A one-dimensional cluster ABCD with contact forces

The real line holds one particle A of mass 2, one particle B of mass 4, one particle C of mass 5 and a fixed centre D. H = Σpᵢ²/2mᵢ + Σgᵢⱼδ(xᵢ − xⱼ) over six pairs (ħ = 1), where g(AB) = −1, g(AC) = 2, g(AD) = −1, g(BC) = 0, g(BD) = −3 and g(CD) = −4. Is ABCD stable, and where is the bottom E of its spectrum?

Decimal bounds, including those on the margin of stability, are rounded outwards (lower ones down, upper ones up). Percentages come from the printed bounds.

A pair of reduced mass μ has the cusp exp(−κ|x|), with κ = −μg: κ(AB) = 1 × 4/3 = 4/3, κ(AC) = −2 × 10/7 = −20/7, κ(AD) = 1 × 2 = 2, κ(BC) = 0 × 20/9 = 0, κ(BD) = 3 × 4 = 12 and κ(CD) = 4 × 5 = 20. So AB is bound at −½ × 4/3 × 1 = −2/3, AD is bound at −½ × 2 × 1 = −1, BD is bound at −½ × 12 × 3 = −18 and CD is bound at −½ × 20 × 4 = −40.

Share each particle's kinetic energy equally among its attractive pairs (two for A, two for B, one for C), which then have reduced masses μ(AB) = 8/3, μ(AD) = 4, μ(BD) = 8 and μ(CD) = 5. Dropping the AC repulsion leaves E ≥ −Σμg²/2 = −238/3 ≥ −79.3334.

Barta: E is at least the least Hψ/ψ of any positive ψ. The product ψ of the six cusps cancels every δ, and decays in each gap at the rate a = Σκ of the pairs spanning it. With vᵢ = −∂ᵢ ln ψ/mᵢ, the twelve orderings up to reflection have
ordering | a | v | Hψ/ψ = −Σ½mv² | probability
ABCD | 10/21, 78/7, 34 | −5/21, −8/3, −32/7, 0 | −1397/21 | 0.1535
ABDC | 10/21, 78/7, 120/7 | −5/21, −8/3, 0, 24/7 | −131/3 | 0.3045
ACBD | 10/21, 70/3, 34 | −5/21, −32/7, −8/3, 0 | −1397/21 | 0.0733
ACDB | 10/21, 70/3, 40/3 | −5/21, −32/7, 0, 10/3 | −1565/21 | 0.1870
ADBC | 10/21, 640/21, 120/7 | −5/21, 0, 10/3, 24/7 | −155/3 | 0.1113
ADCB | 10/21, 640/21, 40/3 | −5/21, 0, 24/7, 10/3 | −155/3 | 0.1432
BACD | 40/3, 78/7, 34 | −10/3, 23/21, −32/7, 0 | −227/3 | 0.0055
BADC | 40/3, 78/7, 120/7 | −10/3, 23/21, 0, 24/7 | −1109/21 | 0.0109
BCAD | 40/3, 640/21, 34 | −10/3, −24/7, −37/21, 0 | −383/7 | 0.0020
BDAC | 40/3, 70/3, 120/7 | −10/3, 0, 65/21, 24/7 | −1285/21 | 0.0052
CABD | 120/7, 70/3, 34 | −24/7, −65/21, −8/3, 0 | −1117/21 | 0.0020
CBAD | 120/7, 640/21, 34 | −24/7, −10/3, −37/21, 0 | −383/7 | 0.0016
The least value, in BACD, proves E ≥ −227/3 ≥ −75.6667. The probabilities go as 1/Πa, and averaging with their unrounded values gives E ≤ −57.0821.

The v need not be a gradient. Squaring ∂ᵢ + mᵢvᵢ proves E ≥ −max Σ½mv² whenever the separation speeds of two neighbours, before and after their exchange, add up to at least −2g: 2 for AB, −4 for AC, 2 for AD, 0 for BC, 6 for BD and 8 for CD. The centre D keeps v = 0. The optimum rounds to this, with v reversed and negated in mirror images.
ordering | v | Σ½mv²
ABCD | −0.51, −3, −4, 0 | 58.2601
ABDC | −0.49, −2.99, 0, 4 | 58.1203
ACBD | −0.22, −4, −3, 0 | 58.0484
ACDB | −0.24, −4.01, 0, 3 | 58.25785
ADBC | −0.33, 0, 3.01, 3.99 | 58.02935
ADCB | −0.3, 0, 3.99, 3.01 | 58.01045
BACD | −2.49, 2, −4.08, 0 | 58.0162
BADC | −2.95, 1.55, 0, 3.92 | 58.2235
BCAD | −3.12, −3.78, −1.7, 0 | 58.0798
BDAC | −3, 0, 3.55, 3.32 | 58.1585
CABD | −3.32, −3.54, −3, 0 | 58.0876
CBAD | −3.79, −3.13, −1.67, 0 | 58.29295
In ACDB, for instance, AC has −3.77 − 0.23 = −4 with CADB, CD has 4.01 + 3.99 = 8 with ADCB and DB has 3 + 3 = 6 with ACBD. Hence E ≥ −58.29295.

For an upper bound, let the rate in a gap depend freely on the two groups that it separates: a = 0.01 for A–BCD, 12 for B–ACD, 20 for C–ABD, 32 for D–ABC, 12 for AB–CD, 20 for AC–BD and 32 for AD–BC.
ordering | probability | v | Σ½mv² | contacts Σga
ABCD | 0.1562 | −0.005, −2.9975, −4, 0 | 57.97 | −0.01 − 128 = −128.01
ABDC | 0.2499 | −0.005, −2.9975, 0, 4 | 57.97 | −0.01 − 36 − 80 = −116.01
ACBD | 0.0937 | −0.005, −3.998, −3, 0 | 57.96 | 0.02 − 96 = −95.98
ACDB | 0.2499 | −0.005, −3.998, 0, 3 | 57.96 | 0.02 − 80 − 36 = −115.98
ADBC | 0.0937 | −0.005, 0, 3, 4 | 58.00 | −0.01 − 96 = −96.01
ADCB | 0.1562 | −0.005, 0, 4, 3 | 58.00 | −0.01 − 128 = −128.01
BACD | 0.0001 | −3, 0, −4, 0 | 58.00 | −12 + 24 − 128 = −116
BADC | 0.0002 | −3, 0, 0, 4 | 58.00 | −12 − 12 − 80 = −104
BCAD | under 0.0001 | −3, −4, 0, 0 | 58.00 | 64 − 32 = 32
BDAC | 0.0001 | −3, 0, 0, 4 | 58.00 | −36 − 20 + 40 = −16
CABD | under 0.0001 | −4, 0, −3, 0 | 58.00 | 40 − 20 − 96 = −76
CBAD | under 0.0001 | −4, −3, 0, 0 | 58.00 | −32 − 32 = −64
The unrounded entries give E ≤ −57.9999, and sums of 3, 8 and 24 such functions give −58.0000, −58.0016 and −58.0023 (0.64 s).

Against E ≤ −58.0023, relative gaps are 37% for shared kinetic energy, 30% for Barta and 0.24% for the unrounded v, whose bound is −58.1422 (0.097 s). Dropping the AC repulsion lowers that to −61.418. Uncertified, the optimum's multipliers (and the trial state) give probability 0.232 (0.250) to ABDC, 0.242 (0.250) to ACDB and 0.155 (0.156) to ADCB, the trial state's three likeliest orderings, while ⟨δ⟩ is 0.85 (0.01) for AB, 0.48 (0.01) for AC, 0.64 (0.01) for AD, 7.46 (7.50) for BC, 11.97 (12.00) for BD and 19.96 (20.00) for CD.

The same bound on the fragments gives thresholds of −58 for A + BCD, −122/3 for AB + CD, at least −40.0001 for B + ACD, at least −21.4252 for C + ABD, −18 for AC + BD, −1 for AD + BC and at least −0.6667 for D + ABC. So ABCD is stable, by at least 0.0023 and at most 0.1422, against A + BCD.